Certifying the spin gap of a 12-site piece of the square lattice in the Hubbard model

The sites, with one orbital each, lie on a square grid:

 1   2   3   4   5
 6   7   8   9  10  11
                12

The 15 nearest-neighbour bonds are 1–2–3–4–5, 6–7–8–9–10–11, 1–6, 2–7, 3–8, 4–9, 5–10 and 10–12. The Hamiltonian is H = −t Σ hᵢⱼ + U Σ nᵢ↑nᵢ↓, where hᵢⱼ = Σσ (c†ᵢσ cⱼσ + h.c.) hops along a bond. Here t = 1 and U = 8, so energies are in units of t.

For eight electrons in this finite lattice model, E(S) is the lowest energy with total spin S. Which spin lies lowest, and by how much?

Bounds are rounded outwards (lower ones down, upper ones up). Gaps and ratios come from the rounded numbers.

The one-electron levels are ±2.777, ±2.164, ±1.338, ±0.785, ±0.448 and 0 (twice), so eight free electrons close a shell below a gap of 0.337. Site by site, the frontier orbitals are (0.34, 0.24, 0.16, 0.41, 0.41, 0.03, −0.32, −0.52, −0.25, −0.09, −0.11, −0.11) at −0.785 and (0.08, −0.45, −0.41, 0.23, 0.23, 0.48, 0.14, 0.03, 0.29, −0.13, −0.29, −0.29) at −0.448. The table has the first four of the five possible spins.

S | multiplets | free electrons | E(S) ≤ (Lanczos vector)
0 | 70,785 | −14.13 | −9.2623
1 | 113,256 | −13.79 | −9.2490
2 | 51,480 | −12.45 | −9.0266
3 | 9,009 | −10.29 | −8.2543

The trial states suggest Δ = E(1) − E(0) ≈ 0.0133, but a positive lower bound on Δ needs a lower bound on E(1) above −9.2623. We minimize ⟨H⟩ over moments for which ⟨A†B⟩ is a positive semidefinite matrix, and verify the dual solution in interval arithmetic. The sector enters as ⟨A†Z⟩ = 0 for Z = Σnᵢ − 8 and the total Sᶻ − S and S⁺, which annihilate a multiplet's top state. Moments are averaged over the symmetry (11↔12). Rung 0 draws A and B from 1, cᵢσ, nᵢ, nᵢ↑nᵢ↓, cᵢ↑cᵢ↓ and the spins Sᵢ, and each later rung adds a family, all together with adjoints, spin-rotated images and i ↔ j.

rung | added | moments | seconds | E(0) ≥ | E(1) ≥ | Δ ≥ | Δ ≤
0 | – | 413 and 758 | 0.9 | −14.1267 | −13.7905 | −4.5282 | 4.8777
1 | nᵢ↓cᵢ↑ on the 12 sites | 580 and 1092 | 1.1 | −11.1133 | −10.9704 | −1.7081 | 1.8643
2 | Sᶻᵢcⱼ↑ + S⁻ᵢcⱼ↓ on the 15 bonds | 1431 and 2867 | 11 | −10.0966 | −10.0179 | −0.7556 | 0.8476
3 | Sᵢ×Sⱼ on the 15 bonds | 1523 and 3178 | 14 | −10.0966 | −10.0178 | −0.7555 | 0.8476

No rung proves Δ > 0: the last leaves 0.7688 between the bounds on E(1), which is 58 times the expected gap. The differences of each rung's two lower bounds, 0.1429, 0.0787 and 0.0788 from rung 1 on, are only estimates. At rung 1, a rotation-invariant mixture with only ⟨S²⟩ ≥ 2 has 580 moments and gives E(1) ≥ −11.1133, a loss of 0.1429. Keeping Sᶻ = 1 but dropping the condition on S⁺ gives −10.9704, with no loss at these digits.

Some uncertified moments at rung 3, beside the symmetry-averaged trial states', are:

moment | S = 0, optimum | S = 0, trial | S = 1, optimum | S = 1, trial
⟨Sᶻ₁⟩ | 0.000 | 0.000 | 0.067 | 0.080
⟨Sᶻ₂⟩ | 0.000 | 0.000 | 0.039 | 0.102
⟨Sᶻ₃⟩ | 0.000 | 0.000 | 0.048 | 0.206
⟨Sᶻ₄⟩ | 0.000 | 0.000 | 0.056 | 0.015
⟨Sᶻ₅⟩ | 0.000 | 0.000 | 0.101 | 0.187
⟨Sᶻ₆⟩ | 0.000 | 0.000 | 0.058 | 0.119
⟨Sᶻ₇⟩ | 0.000 | 0.000 | 0.029 | 0.041
⟨Sᶻ₈⟩ | 0.000 | 0.000 | 0.083 | 0.189
⟨h₁₂⟩ | 0.793 | 0.678 | 0.792 | 0.788
⟨h₁₆⟩ | 0.889 | 0.892 | 0.879 | 0.816
⟨h₂₃⟩ | 0.697 | 0.641 | 0.707 | 0.733
⟨h₂₇⟩ | 0.719 | 0.821 | 0.700 | 0.562
⟨h₃₄⟩ | 0.709 | 0.480 | 0.700 | 0.633
⟨h₃₈⟩ | 0.718 | 0.796 | 0.704 | 0.541
⟨h₄₅⟩ | 0.842 | 0.820 | 0.830 | 0.815
⟨h₄₉⟩ | 0.728 | 0.878 | 0.725 | 0.742
electrons per orbital at −1.338 | 1.524 | 1.525 | 1.446 | 1.430
electrons per orbital at −0.785 | 1.007 | 0.746 | 0.982 | 0.948
electrons per orbital at −0.448 | 0.657 | 1.011 | 0.693 | 0.932
electrons per orbital at 0.000 | 0.432 | 0.336 | 0.479 | 0.320

For other values of U the first rungs give these lower bounds on Δ.

U | E(0) ≤ | E(1) ≤ | difference | rung 1 | rung 2
−8 | −36.067 | −31.203 | 4.864 | 2.663 | 2.960
−2 | −17.767 | −16.950 | 0.817 | 0.247 | 0.360
1 | −12.826 | −12.611 | 0.215 | 0.056 | 0.125
2 | −11.813 | −11.683 | 0.130 | −0.335 | −0.119
4 | −10.445 | −10.432 | 0.013 | −1.029 | −0.499
16 | −8.463 | −8.451 | 0.012 | −2.143 | −0.928